Zero-point energy of ²⁴Mg³⁵Cl⁺ from local energies

The ¹Σ⁺ state of ²⁴Mg³⁵Cl⁺, not rotating, is modelled in cm⁻¹ on the whole line by

H = −2.322 d²/dx² + V, V = 33150y² + 600y³ + 2100y⁴, y = 1 − e⁻ˣ < 1.

Here x = 1.4(r − 2.117) for a bond length r in Å, and the reduced mass 14.227 u gives the kinetic coefficient K = 2.322. V was fitted to CCSD(T)/def2-TZVPP energies from 1.88 to 2.48 Å (rms error 0.9 cm⁻¹ about its unrounded minimum) and made to keep a single well outside that range; the rounded numbers define H.

Enclose the lowest eigenvalue E₀, and test the spectroscopic formulas for ²⁴Mg³⁵Cl⁺ against it. All claims are about this model, not about experiment.

Bounds, including any figure marked "at least", are rounded outwards (lower ones down, upper ones up). Slacks and percentages come from the printed numbers.

Expanding, V = 33150(x² − 0.9819x³ + 0.6195x⁴ + …). Perturbation theory then gives levels Y₀₀ + ωₑ(v + ½) − ωₑxₑ(v + ½)², with ωₑ = 2√(2.322·33150) = 554.884853, ωₑxₑ = 2.039743 and Dunham's constant Y₀₀ = 0.049741.

A Morse curve D(y − η)² has levels (2v + 1)√(KD)(1 − η) − K(v + ½)². With D = 33127 and η = −4.3×10⁻⁵, V minus that curve is about −6.125×10⁻⁵ − 2.849y + 23y² + 600y³ + 2100y⁴, which is at least −0.048 (lowest at y = 0.028). So

E₀ ≥ √(2.322·33127)·1.000043 − 2.322/4 − 0.048 ≥ 276.72.

For A = d/dx + W(y), H = K A†A + U with U = V − KW² + K(1 − y)dW/dy, so E₀ ≥ min U. A linear W repeats the Morse comparison. A term wy² in W would cancel the 600y³ at w ≈ 1.08, and keeps U bounded below for |w| < √(2100/2.322) = 30.1. Take

W = −0.49096 + 119.51y + 1.08y²,
U ≈ 276.9425 − 0.00172y − 16.84y² + 0.5952y³ + 2097y⁴.

U has minima 276.9087 at y = −0.063 and 276.9087 at y = 0.063, so E₀ ≥ 276.908. That removes 72% of the Morse bound's slack. It is still 0.074 under the best upper bound below, 276.9818550. In an uncertified grid solution the discarded K⟨A†A⟩ accounts for 5.6×10⁻⁵ cm⁻¹, and the rest is the mean of U above the bound.

From above, take φ = exp(−119.11x − 119.6e⁻ˣ). Integrating by parts, 239.2⟨yⁿ⁺¹⟩ = (0.98 − n)⟨yⁿ⟩ + n⟨yⁿ⁻¹⟩, so ⟨y⟩ = 0.004097, ⟨y²⟩ = 0.00418025945, ⟨y³⟩ = 1.643×10⁻⁵ and ⟨y⁴⟩ = 5.22893×10⁻⁵. The kinetic energy is 2.322·119.11/2, and

E₀ ≤ ⟨H⟩ ≈ 138.286710 + 138.575601 + 0.009858 + 0.109807, at most 276.98198.

The local energy Hφ/φ ≈ 277.154 − 5.554y − 64.26y² + 600y³ + 2100y⁴ has variance σ² = 0.17941. Also V ≥ 33100y², which puts E₁ above 826.4. Temple's inequality, E₀ ≥ ⟨H⟩ − σ²/(E₁ − ⟨H⟩), then lowers ⟨H⟩ by 0.17941/(826.4 − 276.98198) ≈ 0.000327, to E₀ ≥ 276.98164.

Now multiply φ by a polynomial F(y). Any positive ψ gives Barta's bound E₀ ≥ min Hψ/ψ, which is the factorization with W = −ψ′/ψ; a linear program chooses F for it. Temple's bound uses the F of lowest energy (Ritz's). Each slack is the distance below 276.9818550, relative to the anharmonic shift |E₀ − ωₑ/2| = 0.461.

degree ≤ | Barta | slack | Temple | slack | Ritz (upper) | time
0 | 273.30 | 799% | 276.98164 | 0.047% | 276.98198 | 100 ms
2 | 276.77 | 46% | 276.98167 | 0.040% | 276.981946 | 400 ms
4 | 276.890 | 20% | 276.9818534 | 0.00035% | 276.9818554 | 400 ms
6 | 276.9787 | 0.68% | 276.9818549 | 2.2×10⁻⁵% | 276.9818550 | 700 ms
8 | 276.981784 | 0.015% | 276.9818549 | 2.2×10⁻⁵% | 276.9818550 | 2.4 s

Barta's certificate for degree ≤ 6 is F = 1 + 0.001237y + 0.03765y² − 0.3256y³ − 1.198y⁴ − 0.81y⁵ + 1.3y⁶. Its local energy dips to 276.97890 at y = −0.129, 276.97878 at y = −0.010 and 276.97880 at y = 0.099, while φ has an rms width of 0.065 in y. Sturm's theorem shows that neither F nor (H − 276.9787)(Fφ)/φ has a root with y ≤ 1.

Barta's bound passes Temple's for φ alone at degree 8. For ²⁴Mg³⁵Cl⁺ the best enclosure is 276.9818549 ≤ E₀ ≤ 276.9818550 cm⁻¹. Hence ωₑ/2 = 277.442 is too high by at least 0.46, ωₑ/2 − ωₑxₑ/4 = 276.9325 is too low by at least 0.049 and ωₑ/2 − ωₑxₑ/4 + Y₀₀ = 276.982232 is too high by at least 0.00037.

Gaps and ratios use the printed bounds unless stated. Intermediate decimals and uncertified values are each rounded from full precision. The final lower bound is the table's at degree 6, and the worked certificates are lower rungs.